Exactly solvable pieces for the SU(3) Heisenberg model on the stacked square-hexagon-dodecagon lattice, J = (1, 1/4, 1/4, 1)

SU(3) spins, each with three colours, sit on the infinite stacked square-hexagon-dodecagon lattice (identical layers directly above each other). Its 3D cell has twelve sites (A1 to A12), and A10(−1,1,0) is A10 shifted by (−1,1,0) cells. Each cell's 30 bonds form four symmetry classes:
class 1, J₁ = 1: A1–A4, A2–A3, A5–A6, A7–A9, A8–A11, A10–A12 (in a layer, making dimers)
class 2, J₂ = 1/4: A1–A2, A3–A4, A5–A11, A6–A8, A7–A10, A9–A12 (in a layer, making dimers)
class 3, J₃ = 1/4: A1–A5, A2–A10(−1,1,0), A3–A8(0,1,0), A4–A9, A6–A7, A11–A12(−1,0,0) (in a layer, making dimers)
class 4, J₄ = 1: A1–A1(0,0,1), A2–A2(0,0,1), A3–A3(0,0,1), A4–A4(0,0,1), A5–A5(0,0,1), A6–A6(0,0,1), A7–A7(0,0,1), A8–A8(0,0,1), A9–A9(0,0,1), A10–A10(0,0,1), A11–A11(0,0,1), A12–A12(0,0,1) (between layers, making chains)
H = Σ J Pᵢⱼ counts each bond once, and Pᵢⱼ swaps two sites' colours. Bound the ground-state energy per site, e.

Decimal bounds are rounded outwards (lower ones down, upper ones up). Gaps and percentages come from the printed numbers.

Let pₖ be the mean of ⟨P⟩ over class k. The classes have 1/2, 1/2, 1/2 and 1 bonds per site, so e = (1/2)p₁ + (1/8)p₂ + (1/8)p₃ + p₄. An operator inequality on a small piece, averaged over its symmetry copies, constrains p₁, p₂, p₃ and p₄ in any state. Minimizing e under such constraints gives a lower bound. A piece's sites are numbered as listed. The sum C of all swaps within a set equals Σ (column − row) over the boxes of its Young diagram, which has at most three rows, and subsets' diagrams combine by the Littlewood–Richardson rule. Diagrams are given by row lengths, in the order of the C terms.

Single bonds allow −1 ≤ p₁, p₂, p₃, p₄ ≤ 1, so e ≥ −7/4, with the optimum p = (−1, −1, −1, −1).

Stars.
(a) On the three-arm star {A1, A4, A1(0,0,1), A1(0,0,−1)}, P₁₂+P₁₃+P₁₄ = C(1…4) − C(2…4) has minimum −2, at [2,1,1] [2,1] (C = −2, 0), and next −1, at [3,1] [3] (C = 2, 3). Its bonds 1–2 (class 1) and 1–3, 1–4 (class 4) give p₁ + 2p₄ ≥ −2, which the last optimum's −3 violates.
(b) On the four-arm star {A1, A2, A4, A1(0,0,1), A1(0,0,−1)}, P₁₂+P₁₃+P₁₄+P₁₅ = C(1…5) − C(2…5) has minimum −2, at [2,2,1] [2,2] (C = −2, 0) and [3,1,1] [3,1] (C = 0, 2), and next −1, at [4,1] [4] (C = 5, 6). Its bonds 1–3 (class 1), 1–2 (class 2) and 1–4, 1–5 (class 4) give p₁ + p₂ + 2p₄ ≥ −2, which the last optimum's −4 violates.
(c) The four-arm star {A1, A4, A5, A1(0,0,1), A1(0,0,−1)} has the levels of (b). Its bonds 1–2 (class 1), 1–3 (class 3) and 1–4, 1–5 (class 4) give p₁ + p₃ + 2p₄ ≥ −2, which the last optimum's −4 violates.
By (a), (b) and (c), e = (1/4)(p₁ + 2p₄) + (1/8)(p₁ + p₂ + 2p₄) + (1/8)(p₁ + p₃ + 2p₄) ≥ −1/2 − 1/4 − 1/4 = −1, now at p = (−1, 0, 0, −1/2).

Complete multipartite pieces.
(d) On the square {A1, A2(0,0,1), A2, A1(0,0,1)} (opposite corners first), P₁₃+P₁₄+P₂₃+P₂₄ = C(1…4) − C(3,4) − C(1,2) has minimum −2, at [2,1,1] [2] [1,1] (C = −2, 1, −1) and [2,2] [2] [2] (C = 0, 1, 1), up to swapping like groups of sites, and next 0, for example at [2,1,1] [1,1] [1,1] (C = −2, −1, −1). Its bonds 1–3, 2–4 (class 2) and 1–4, 2–3 (class 4) give 2p₂ + 2p₄ ≥ −2, which the last optimum's −1 satisfies.
They gain nothing, as p = (0, 0, 0, −1) has the same energy and satisfies the earlier ones and all 4 inequalities kept for these pieces. The others aren't listed here.

Trial states give upper bounds.
A group of n sites, antisymmetrized in n colours, has P = −1 inside. Between groups of n and m sites with s colours in common, ⟨P⟩ = s/(nm).
Colour {A1, A4} with 1,2, {A2, A3} with 1,3, {A5, A6} with 2,3, {A7, A9} with 1,3, {A8, A11} with 1,2 and {A10, A12} with 2,3, and repeat in every cell. Then p₁ = −1, p₂ = 1/4, p₃ = 1/4 and p₄ = 1/2, so e ≤ 1/16 = 0.0625.
Random colours have e = 7/12, and the trial state gains 25/48 on that.

Each row keeps the pieces above it, except in the last column. Gaps run from the exact fractions above to the 1/16 of the trial state, relative to that gain.
pieces added | inequalities kept for these pieces (the strongest for each left side) | e ≥ | gap | e ≥ from these and single bonds
single bonds | 8 | −1.7500 | 348% | −1.7500
stars | 19 | −1.0000 | 204% | −1.0000
complete multipartite pieces | 4 | −1.0000 | 204% | −1.0000
The last column also rests on:
  2p₁ + 2p₄ ≥ −2, from equal weights on the square {A1, A4(0,0,1), A4, A1(0,0,1)} (opposite corners first)
  2p₃ + 2p₄ ≥ −2, from equal weights on the square {A1, A5(0,0,1), A5, A1(0,0,1)} (opposite corners first)
  for complete multipartite pieces, e = (1/4)p₄ + (1/16)(2p₂ + 2p₄) + (1/4)(2p₁ + 2p₄) + (1/16)(2p₃ + 2p₄) ≥ −1/4 − 1/8 − 1/2 − 1/8 = −1
Of the inequalities kept in all rows together, 17 aren't printed above, as no bound in the table needs them.

So −1.0000 ≤ e ≤ 0.0625. The trial state leaves slack 2 in (a), 9/4 in (b) and 9/4 in (c). Multiplied by 1/4, 1/8 and 1/8, that is 47%, 26% and 26% of the gap of 17/16 (99% in all, owing to rounding). With e ≤ 1/16, single bonds and the lettered inequalities force p₄ ≤ 0.813.

Varying J₃ alone also uses:
  p₁ + p₂ + p₃ + 2p₄ ≥ −2, from equal weights on the five-arm star {A1, A2, A4, A5, A1(0,0,1), A1(0,0,−1)}
The bound is then a broken line:
J₃ | optimal p | e ≥
0 to 1 | (0, 0, 0, −1) | −1
1 to 2 | (−1, 0, −1, 0) | −1/2 − (1/2)J₃